Testing whether energies add for a Coulomb-plus-cubic potential on the half-line

(a) A particle on the half-line x > 0, with ψ(0) = 0, has H = −d²/dx² + V with V = x³/4 − 1/x (ħ²/2m = 1). E₀ is its lowest energy. Writing ψ = xf(x) makes f a radial function in 3 dimensions, with ∇²f = f″ + 2f′/x and weight x². Let e₁ and e₂ be the corresponding energies with V replaced by V₁ = x³/4 and by V₂ = −1/x. Prove or refute the claim E₀ ≥ e₁ + e₂.
(b) As in (a), with V = x³/4 − 10/x and V₂ = −10/x.

Bounds are rounded outwards (lower ones down, upper ones up). Percentages and bounds on e₁ + e₂ come from the rounded numbers as printed.

(a) Adding the two Hamiltonians counts the kinetic energy twice, so the claim is not automatic. For real W(x), integrating ‖f′ + Wf‖² by parts gives H = A†A + U, with A = d/dx + W and U = V + div W − W², where div W = W′ + 2W/x (it is enough to treat f that vanish near x = 0). As A†A ≥ 0, H ≥ inf U, and a number lies under U if the difference can be written with no negative term.

For V₁. With W = ax, U = x³/4 − a²x² + 3a, and inf U is largest near a = 0.732. For W = 2x/3,
  div W = 2 and W² = 4x²/9
  U = x³/4 − 4x²/9 + 2
  U − 7/4 = x³/4 − 4x²/9 + 1/4 = (1/4)x(x − 4/3)² + (2/9)(x − 1)² + 1/36 ≥ 0
so e₁ ≥ 7/4 = 1.75.

For V₂. With W = a, U = −a² + (2a − 1)/x, and inf U is largest near a = 0.500. For W = 1/2,
  div W = 1/x and W² = 1/4
  U = −1/4
so e₂ ≥ −1/4 = −0.25.

For V. The state f = e^(−a²x²/2) has ⟨xⁿ⁺²⟩/⟨xⁿ⟩ = (n + 3)/(2a²) and ⟨x⟩ = 2/(√π·a), and kinetic energy 3a²/2. So ⟨H⟩ = 3a²/2 + 1/(√π·a³) − 2a/√π, which has a minimum near a = 0.982, and a = 1 gives E₀ ≤ 3/2 + 1/√π − 2/√π = 3/2 − 1/√π < 0.94.

So E₀ ≤ 0.94 < 1.50 ≤ e₁ + e₂, and the claim is false. Numerically (uncertified) e₁ ≈ 1.982, e₂ ≈ −0.250 and E₀ ≈ 0.918, so the sum is off by 55% of the kinetic energy (1.47).

(b) For V₁. With W = ax, U = x³/4 − a²x² + 3a, and inf U is largest near a = 0.732. For W = 2x/3,
  div W = 2 and W² = 4x²/9
  U = x³/4 − 4x²/9 + 2
  U − 7/4 = x³/4 − 4x²/9 + 1/4 = (1/4)x(x − 4/3)² + (2/9)(x − 1)² + 1/36 ≥ 0
so e₁ ≥ 7/4 = 1.75.

For V₂. With W = a, U = −a² + (2a − 10)/x, and inf U is largest near a = 5.00. For W = 5,
  div W = 10/x and W² = 25
  U = −25
so e₂ ≥ −25.

For V. The state f = e^(−ax) has ⟨xⁿ⁺¹⟩/⟨xⁿ⟩ = (n + 3)/(2a), and kinetic energy a². So ⟨H⟩ = a² + 15/(8a³) − 10a, which has a minimum near a = 5.00, and a = 5 gives E₀ ≤ 25 + 3/200 − 50 = −4997/200 < −24.98.

So E₀ ≤ −24.98 < −23.25 ≤ e₁ + e₂, and the claim is false. Numerically (uncertified) e₁ ≈ 1.982, e₂ ≈ −25.000 and E₀ ≈ −24.985, so the sum is off by 7.9% of the kinetic energy (25.0).